The monomer–dimer gas on a two-dimensional net with coordination 4 and 6

The infinite net has sites A, B and C in each cell (r₁,r₂). The bonds are A–A(1,0), A–C, A–C(0,−1), B–B(1,0), B–C, B–C(0,−1), C–C(1,0) and their translates, where a bare letter means cell 0. Dimers cover bonds, no two sharing a site, with activity z = 1/2. Bound the pressure p = lim (ln Z)/N per site.

Bounds are rounded outwards (lower ones down, upper ones up). Gaps and percentages come from the printed numbers.

By Heilmann–Lieb the matching polynomial's roots are real, with squares x ≤ 4(6 − 1) = 20. So p is the mean of g(x) = ½ ln(1 + (1/2)x), whose derivatives alternate in sign. By Godsil, ⟨xᵏ⟩ counts closed walks of length 2k on the tree of self-avoiding paths.

From A or B, the paths of 1, 2, … steps number 4, 16, 64, 226, 814, and the closed walks of 2, 4, … steps 4, 4² + 2×3 + 2×5 = 32, 4³ + 2×4×16 + 2×3² + 2×5² + 64 = 324, then 3674 and 44380.
From C, the paths of 1, 2, … steps number 6, 22, 78, 282, 1018, and the closed walks of 2, 4, … steps 6, 6² + 4×3 + 2×5 = 58, 6³ + 2×6×22 + 4×3² + 2×5² + 78 = 644, then 7662 and 95084.
With five rings of 4 bonds per cell, the mean first departs from that on the tree of all non-reversing paths at k = 4: 15050/3 − 8×5/3 = 15010/3.

For k = 0, 1, …, the moments mₖ = ⟨xᵏ⟩ begin 1, 14/3, 122/3, 1292/3, 15010/3, 183844/3, 2329268/3, 30212504/3. The means of (20 − x)xᵏ begin 46/3, 158/3, 1148/3, 3610, 116356/3, 449204.

A Gauss, Radau or Lobatto rule replaces the spectrum by a few weighted nodes with the same moments up to order K, fixing none, one or both ends of x's range as nodes. The others are the roots of a polynomial that is orthogonal under the weight which vanishes at those ends. The rule integrates a Hermite interpolant of g, whose remainder has one sign, so rules with a node at 0 give lower bounds and the others upper bounds.
K = 1: Lobatto gives (23/30) g(0) + (7/30) g(20), so p ≥ 0.279.
   Gauss gives g(14/3), so p ≤ 0.602.
K = 2: Radau gives (85/183) g(0) + (98/183) g(61/7), so p ≥ 0.449.
   Radau gives 0.9256 g(79/23) + (85/1143) g(20) ≈ 0.463 + 0.089, so p ≤ 0.552.
K = 3: Lobatto gives 0.40424 g(0) + 0.56922 g(574/79) + 0.026541 g(20) ≈ 0 + 0.436 + 0.032, so p ≥ 0.468.
   Gauss, from the roots of 85x² − 1084x + 1602, gives 0.6830 g(1.706) + 0.3170 g(11.05) ≈ 0.211 + 0.297, so p ≤ 0.508.
K = 4: Radau, from the roots of 801x² − 13129x + 40489, gives 0.29130 g(0) + 0.49436 g(4.1191) + 0.21434 g(12.272) ≈ 0 + 0.276 + 0.211, so p ≥ 0.487.
   Radau, from the roots of 6961x² − 79199x + 98309, gives 0.6303 g(1.418) + 0.36058 g(9.9595) + 0.009081 g(20) ≈ 0.1689 + 0.3224 + 0.0109, so p ≤ 0.503.
K = 5: Lobatto, from the roots of 98309x² − 1487852x + 4071947, gives 0.2664 g(0) + 0.48117 g(3.5869) + 0.24937 g(11.548) + 0.003061 g(20) ≈ 0 + 0.2471 + 0.2385 + 0.0037, so p ≥ 0.4893.
   Gauss, from the roots of 35383x³ − 712842x² + 3483251x − 2504542, gives 0.4930 g(0.8659) + 0.3504 g(6.296) + 0.15663 g(12.985) ≈ 0.08867 + 0.24924 + 0.15772, so p ≤ 0.4957.

Gaps are relative to the last row's midpoint, p ≈ 0.493, and some odd K are skipped.
K | p ≥ | p ≤ | gap/p
6 | 0.4921 | 0.4948 | 0.55%
7 | 0.4924 | 0.4937 | 0.26%
8 | 0.49297 | 0.49346 | 0.099%
10 | 0.493130 | 0.493226 | 0.019%
12 | 0.493161 | 0.493181 | 0.0041%
13 | 0.4931640 | 0.4931727 | 0.0018%
These rules and 13 exact moments took 2 s. The Mayer series begins 7/6 − 61/24 + 323/36 − 7505/192 ≈ −31.49, with growing terms. Over a range of z, K = 8 gives:
z | p ≥ | p ≤
1/8 | 0.202515 | 0.202518
1/4 | 0.326740 | 0.326780
1/2 | 0.49297 | 0.49346
1 | 0.6982 | 0.7015
2 | 0.935 | 0.948
5 | 1.280 | 1.322

The covered share of the sites is ρ = ⟨zx/(1 + zx)⟩. Its derivatives in x alternate too, and the rules without the top node are Padé approximants. These are the first few.
ρ ≤ 14z/(3 + 14z) = 0.7000
ρ ≥ 98z/(21 + 183z) ≥ 0.4355
ρ ≤ (1190z + 4806z²)/(255 + 3252z + 4806z²) ≤ 0.5829
ρ ≥ (11214z + 86084z²)/(2403 + 39387z + 121467z²) ≥ 0.5170
ρ ≤ (495362z + 5663062z² + 7513626z³)/(106149 + 2138526z + 10449753z² + 7513626z³) ≤ 0.5506
K = 13 gives 0.539914 ≤ ρ ≤ 0.539998. The Bethe approximation, which ignores rings, gives p ≈ 0.49274, and that lies 0.086% of p below the lower bound.